A sum of squares for a multi-spin Ising model in a transverse field on a strip of three triangles

Each site has a spin ½ with Pauli matrices X, Y, Z, and a string is a product of these. Enclose the lowest eigenvalue E₀ of
  (a) H = −4Z₁Z₂Z₃ − 3Z₂Z₃Z₄ − 3Z₃Z₄Z₅ − X₁ − X₂ − X₃ − 4X₄ − 4X₅
  (b) H = −Z₁Z₂Z₃ − 2Z₂Z₃Z₄ − Z₃Z₄Z₅ − 3X₁ − 3X₂ − 3X₃ − 3X₄ − 3X₅

Bounds are rounded outwards (lower ones down, upper ones up). Unless stated otherwise, percentages come from the rounded numbers as printed.

(a) Giving each term its own lowest eigenvalue, E₀ ≥ −21. The aim is to write the energy as a constant plus squares A†A, whose means cannot be negative. In A†A, two strings with real coefficients leave a cross term only if they commute, and a relative factor i reverses that. Take
  A₁ = 5 − 4Z₁Z₂Z₃ − X₁ − X₂ − X₃
    A₁² = 44 − 40Z₁Z₂Z₃ − 10X₁ − 10X₂ − 10X₃ + 2X₁X₂ + 2X₁X₃ + 2X₂X₃
  A₂ = 3 − 6Z₂Z₃Z₄ + 4iZ₂Z₃Y₄ − iZ₃Z₄Y₅ + 2Z₂Z₅
    A₂†A₂ = 66 − 36Z₂Z₃Z₄ + 12Z₂Z₅ − 48X₄ − 24Z₃Z₄Z₅ − 4Z₂Z₃Z₄X₅
  A₃ = Z₂Z₃Z₄ − 3Z₃Z₄Z₅ + X₅ + 3iZ₃Z₄Y₅
    A₃†A₃ = 20 − 6Z₂Z₅ + 2Z₂Z₃Z₄X₅ − 18X₅ − 6Z₃Z₄Z₅
Let W = 6A₁² + 5A₂†A₂ + 10A₃†A₃, and compare it with the energy term by term:
operator | coefficient in W | in 60H
Z₁Z₂Z₃ | 6·(−40) = −240 | −240
Z₂Z₃Z₄ | 5·(−36) = −180 | −180
Z₃Z₄Z₅ | 5·(−24) + 10·(−6) = −180 | −180
X₁ | 6·(−10) = −60 | −60
X₂ | 6·(−10) = −60 | −60
X₃ | 6·(−10) = −60 | −60
X₄ | 5·(−48) = −240 | −240
X₅ | 10·(−18) = −180 | −240
X₁X₂ | 6·2 = 12 | 0
X₁X₃ | 6·2 = 12 | 0
X₂X₃ | 6·2 = 12 | 0
Z₂Z₅ | 5·12 + 10·(−6) = 0 | 0
Z₂Z₃Z₄X₅ | 5·(−4) + 10·2 = 0 | 0
1 | 6·44 + 5·66 + 10·20 = 794 | 0
So 60H = W − 794 − 60X₅ − 12X₁X₂ − 12X₁X₃ − 12X₂X₃. As ⟨W⟩ ≥ 0 and no string's mean exceeds 1 in size, E₀ ≥ (−794 − 60 − 12 − 12 − 12)/60 = −89/6 ≥ −14.8334.

For an upper bound, start from the state with X₁ = X₂ = X₃ = X₄ = X₅ = 1. With c = cos θ and s = sin θ, U = exp(iθG/2) has U†PU = cP + i·sPG if P anticommutes with G. Apply U in turn for
  G = Z₁Z₂Y₃, c₁ = 3/5, s₁ = 4/5
  G = Z₂Z₃Y₄, c₂ = 15/17, s₂ = 8/17
  G = Z₃Z₄Y₅, c₃ = 12/13, s₃ = 5/13
Only products of the fixed strings have nonzero means in the starting state, so ⟨Z₁Z₂Z₃⟩ = s₁ = 4/5, ⟨Z₂Z₃Z₄⟩ = s₂ = 8/17, ⟨Z₃Z₄Z₅⟩ = s₃ = 5/13, ⟨X₁⟩ = c₁ = 3/5, ⟨X₂⟩ = c₁c₂ = 9/17, ⟨X₃⟩ = c₁c₂c₃ = 108/221, ⟨X₄⟩ = c₂c₃ = 180/221, ⟨X₅⟩ = c₃ = 12/13. This gives ⟨H⟩ = −4·(4/5) − 3·(8/17) − 3·(5/13) − 3/5 − 9/17 − 108/221 − 4·(180/221) − 4·(12/13) ≤ −14.3339.

Hence −14.8334 ≤ E₀ ≤ −14.3339, a gap of 3.5% of the trial energy's depth below the spectrum's mean (at 0). Numerically (uncertified) E₀ ≈ −14.4734, so the lower bound has 72% of the slack. Of the unrounded lower bound's slack in the ground state, in shares rounded to add up, the squares in turn hold 15%, 19%, 10%, and the leftover terms 56%.

(b) Term by term, E₀ ≥ −19. H is unchanged by the site permutation (1 5)(2 4). Average the ground state over the group that this generates, and write ≃ between operators that then have equal means. Then H ≃ −2Z₁Z₂Z₃ − 2Z₂Z₃Z₄ − 6X₁ − 6X₂ − 3X₃. Take
  A₁ = 8 − 8X₅ − Z₂Z₅
    A₁² = 129 − 128X₅ − 16Z₂Z₅ ≃ 129 − 128X₁ − 16Z₁Z₄
  A₂ = 10 − 2Z₂Z₃Z₄ − 2Z₃Z₄Z₅ − 3X₃ − 6X₄
    A₂² = 153 − 40Z₂Z₃Z₄ − 40Z₃Z₄Z₅ − 60X₃ − 120X₄ + 8Z₂Z₅ + 36X₃X₄ ≃ 153 − 40Z₂Z₃Z₄ − 40Z₁Z₂Z₃ − 60X₃ − 120X₂ + 8Z₁Z₄ + 36X₂X₃
Let W = A₁² + 2A₂²:
operator | in W | in 40H
Z₁Z₂Z₃ | 2·(−40) = −80 | −80
Z₂Z₃Z₄ | 2·(−40) = −80 | −80
X₁ | −128 | −240
X₂ | 2·(−120) = −240 | −240
X₃ | 2·(−60) = −120 | −120
Z₁Z₄ | −16 + 2·8 = 0 | 0
X₂X₃ | 2·36 = 72 | 0
1 | 129 + 2·153 = 435 | 0
So 40H ≃ W − 435 − 112X₁ − 72X₂X₃. Thus E₀ ≥ (−435 − 112 − 72)/40 = −15.475.

For an upper bound, start from the state with X₁ = X₂ = X₃ = X₄ = X₅ = 1. Apply U for
  G = Y₂Z₃Z₄, c₁ = 40/41, s₁ = 9/41
Then ⟨Z₁Z₂Z₃⟩ = ⟨Z₃Z₄Z₅⟩ = 0, ⟨Z₂Z₃Z₄⟩ = s₁ = 9/41, ⟨X₁⟩ = ⟨X₅⟩ = 1, ⟨X₂⟩ = ⟨X₃⟩ = ⟨X₄⟩ = c₁ = 40/41. This gives ⟨H⟩ = −2·(9/41) − 3 − 3·(40/41) − 3·(40/41) − 3·(40/41) − 3 = −624/41 ≤ −15.2195.

Hence −15.475 ≤ E₀ ≤ −15.2195, a gap of 1.7% of the trial energy's depth below the spectrum's mean (at 0). Numerically E₀ ≈ −15.3358, so the lower bound has 54% of the slack. The squares hold 20%, 57%, and the leftover terms 23%.